Ground-state bootstrap of a soft mode with two components

On the whole of ℝ², with ħ = 1, H = ½(p_x² + p_y²) + V and
  V = 0.5(x² + y²) − 0.5(x² + y²)² + 0.5x²y² + 0.1(x² + y²)³ − (x + y).
Bound the ground energy E₀ on both sides.

Bounds, including derived ones, are rounded outwards (lower ones down, upper ones up). Widths and growth factors come from the printed numbers, and keep two significant digits.

Expanded, V = 0.1x⁶ + 0.3x⁴y² + 0.3x²y⁴ + 0.1y⁶ − 0.5x⁴ − 0.5x²y² − 0.5y⁴ + 0.5x² + 0.5y² − x − y. The ground state is invariant under (x, y) → (y, x). The partial derivatives of V are
  V_x = 0.6x⁵ + 1.2x³y² + 0.6xy⁴ − 2x³ − xy² + x − 1
  V_y = 0.6x⁴y + 1.2x²y³ + 0.6y⁵ − x²y − 2y³ + y − 1
Stationarity, ⟨[H, O]⟩ = 0, gives
  O = xp_x: ⟨p_x²⟩ = 0.6⟨x⁶⟩ + 1.2⟨x⁴y²⟩ + 0.6⟨x²y⁴⟩ − 2⟨x⁴⟩ − ⟨x²y²⟩ + ⟨x²⟩ − ⟨x⟩
  O = p_x: 0.6⟨x⁵⟩ + 1.2⟨x³y²⟩ + 0.6⟨xy⁴⟩ − 2⟨x³⟩ − ⟨xy²⟩ + ⟨x⟩ − 1 = 0
So E₀ = ⟨ε⟩, with ε = 0.4x⁶ + 1.2x⁴y² + 1.2x²y⁴ + 0.4y⁶ − 1.5x⁴ − 1.5x²y² − 1.5y⁴ + x² + y² − 1.5x − 1.5y.

Every state has ⟨O†O⟩ ≥ 0, and the ground state also has ⟨O†[H, O]⟩ ≥ 0, as O cannot lower its energy. For O = ∂_x + W, with a polynomial W, these are ⟨P⟩ ≥ 0 and ⟨N⟩ ≥ 0, where
  P = xV_x + W² − W_x, N = ½V_xx − 2WV_x + 0.5|∇W|², and likewise in the other variables.

From below:
  O = ∂_x − 0.66 + 0.11x − 0.03y + 0.04x² + 0.28xy − 0.12y² + 0.21x³ − 0.07x²y + 0.39xy² + 0.08y³: P₁ = 0.6441x⁶ − 0.0294x⁵y + 1.3687x⁴y² − 0.021x³y³ + 0.7409x²y⁴ + 0.0624xy⁵ + 0.0064y⁶ + 0.0168x⁵ + 0.112x⁴y − 0.0584x³y² + 0.2416x²y³ − 0.0488xy⁴ − 0.0192y⁵ − 1.9522x⁴ − 0.0056x³y − 0.8412x²y² − 0.073xy³ + 0.0096y⁴ − 0.2684x³ + 0.1516x²y − 0.558xy² − 0.0984y³ + 0.3293x² − 0.2362xy − 0.2307y² − 1.2252x − 0.2404y + 0.3256
  O = ∂_y − 0.66 − 0.03x + 0.11y − 0.12x² + 0.28xy + 0.04y² + 0.08x³ + 0.39x²y − 0.07xy² + 0.21y³: P₂ = 0.0064x⁶ + 0.0624x⁵y + 0.7409x⁴y² − 0.021x³y³ + 1.3687x²y⁴ − 0.0294xy⁵ + 0.6441y⁶ − 0.0192x⁵ − 0.0488x⁴y + 0.2416x³y² − 0.0584x²y³ + 0.112xy⁴ + 0.0168y⁵ + 0.0096x⁴ − 0.073x³y − 0.8412x²y² − 0.0056xy³ − 1.9522y⁴ − 0.0984x³ − 0.558x²y + 0.1516xy² − 0.2684y³ − 0.2307x² − 0.2362xy + 0.3293y² − 0.2404x − 1.2252y + 0.3256
  ε − 0.5P₁ − 0.5P₂ = 0.07475x⁶ − 0.0165x⁵y + 0.1452x⁴y² + 0.021x³y³ + 0.1452x²y⁴ − 0.0165xy⁵ + 0.07475y⁶ + 0.0012x⁵ − 0.0316x⁴y − 0.0916x³y² − 0.0916x²y³ − 0.0316xy⁴ + 0.0012y⁵ − 0.5287x⁴ + 0.0393x³y − 0.6588x²y² + 0.0393xy³ − 0.5287y⁴ + 0.1834x³ + 0.2032x²y + 0.2032xy² + 0.1834y³ + 0.9507x² + 0.2362xy + 0.9507y² − 0.7672x − 0.7672y − 0.3256
This is −0.6 plus a sum of squares, whose exact Gram matrix has size 10.
Hence E₀ ≥ −0.6.

From above:
  O = ∂_x + 2.3x + 0.7y + 0.2xy − 0.2y² + 0.1x²y − 0.1y³: N₃ = −0.12x⁷y − 0.12x⁵y³ + 0.12x³y⁵ + 0.12xy⁷ − 0.24x⁶y + 0.24x⁵y² − 0.48x⁴y³ + 0.48x³y⁴ − 0.24x²y⁵ + 0.24xy⁶ − 2.76x⁶ − 0.44x⁵y − 5.52x⁴y² − 1.88x³y³ − 2.76x²y⁴ − 1.04xy⁵ + 0.8x⁴y − 0.8x³y² + 0.4x²y³ − 0.4xy⁴ + 10.705x⁴ + 2.6x³y + 6.39x²y² + 1.6xy³ + 0.345y⁴ + 0.02x³ − 0.24x²y + 0.38xy² − 0.08y³ − 7.51x² − 0.62xy − 1.01y² + 4.74x + 1.58y + 3.39
  O = ∂_y + 0.7x + 2.3y − 0.2x² + 0.2xy − 0.1x³ + 0.1xy²: N₄ = 0.12x⁷y + 0.12x⁵y³ − 0.12x³y⁵ − 0.12xy⁷ + 0.24x⁶y − 0.24x⁵y² + 0.48x⁴y³ − 0.48x³y⁴ + 0.24x²y⁵ − 0.24xy⁶ − 1.04x⁵y − 2.76x⁴y² − 1.88x³y³ − 5.52x²y⁴ − 0.44xy⁵ − 2.76y⁶ − 0.4x⁴y + 0.4x³y² − 0.8x²y³ + 0.8xy⁴ + 0.345x⁴ + 1.6x³y + 6.39x²y² + 2.6xy³ + 10.705y⁴ − 0.08x³ + 0.38x²y − 0.24xy² + 0.02y³ − 1.01x² − 0.62xy − 7.51y² + 1.58x + 4.74y + 3.39
  −ε − 0.24N₃ − 0.24N₄ − 0.62V_x − 0.62V_y = 0.2624x⁶ + 0.3552x⁵y + 0.7872x⁴y² + 0.9024x³y³ + 0.7872x²y⁴ + 0.3552xy⁵ + 0.2624y⁶ − 0.372x⁵ − 0.468x⁴y − 0.648x³y² − 0.648x²y³ − 0.468xy⁴ − 0.372y⁵ − 1.152x⁴ − 1.008x³y − 1.5672x²y² − 1.008xy³ − 1.152y⁴ + 1.2544x³ + 0.5864x²y + 0.5864xy² + 1.2544y³ + 1.0448x² + 0.2976xy + 1.0448y² − 0.6368x − 0.6368y − 0.3872
This is −1.6 plus a sum of squares, whose exact Gram matrix has size 10.
Hence E₀ ≤ 1.6.

Give weight 1 to x and y and weight 3 to each momentum. Both conditions, for all O up to a total weight, and stationarity, for products of two such O, form a semidefinite program in the moments. Its least and greatest ⟨H⟩ bound E₀, and its duals are checked exactly. The width between the bounds is relative to the zero-point energy, E₀ − min V ≈ 1.80.

constraints | free moments | lower | upper | width | seconds
⟨V⟩ with position moments only | 15 | −2.1765 | none | — | 0.01
weight 3, without ⟨O†[H, O]⟩ ≥ 0 | 14 | −0.59 | none | — | 0.02
weight 3 (12 operators) | 19 | −0.59 | 0.85 | 0.80 | 0.03
weight 4 (21 operators) | 34 | −0.395 | −0.23 | 0.092 | 0.08
weight 5 (33 operators) | 52 | −0.3766 | −0.363 | 0.0076 | 0.2
weight 6 (51 operators) | 70 | −0.375325 | −0.37490 | 2.4×10⁻⁴ | 0.7
weight 7 (75 operators) | 97 | −0.37526230 | −0.3752588 | 1.9×10⁻⁶ | 2
weight 8 (105 operators) | 130 | −0.37526178 | −0.37526175 | 1.7×10⁻⁸ | 9

Trial states give E₀ ≤ −0.18 (Hartree product) and E₀ ≤ −0.37526176 (44 oscillator states a variable). The bootstrap's upper bound passes the first at weight 4.

With constraints left out at weight 6, each bound's distance from the opposite end of the best interval, [−0.37526178, −0.37526176], grows by the factor in brackets:

restriction | lower | upper
momenta appear in no product | −0.393 (×280) | 0.47 (×2300)
no product of two momenta | −0.37542 (×2.5) | −0.37474 (×1.4)
⟨O†O⟩ only without momenta | −0.433 (×910) | −0.19 (×510)
⟨O†[H, O]⟩ ≥ 0 only to weight 5, stationarity kept | −0.375344 (×1.3) | −0.37461 (×1.8)
⟨O†O⟩ only to weight 5 | −0.37608 (×13) | −0.3694 (×16)

The same constraints bound other means. The further columns are uncertified.

mean of | certified at weight 6 | a loose optimum at weight 3, without ⟨O†[H, O]⟩ ≥ 0 | Hartree product state
x | [0.77852, 0.77886] | 0.73 | 0.71
x² | [1.01486, 1.01568] | 1.00 | 0.85
xy | [0.45974, 0.46056] | 0.38 | 0.50
x⁴ | [2.1434, 2.1468] | 2.53 | 1.46
p_x² | [0.80138, 0.80201] | 0.68 | 0.77

The covariance of x and y is in [−0.1469, −0.1455], so they are anticorrelated. O = x − y − 0.03x² + 0.03y² − 0.05x³ + 0.1x²y − 0.1xy² + 0.05y³ has zero mean, ⟨O[H, O]⟩ ≤ 0.6558 and ⟨O²⟩ ≥ 0.7509, so E₁ − E₀ ≤ 0.874 (diagonalization gives 0.871). The variance of x is at least 0.408, so the dipole sum rule makes its polarizability at least 4 × 0.408² ≥ 0.665.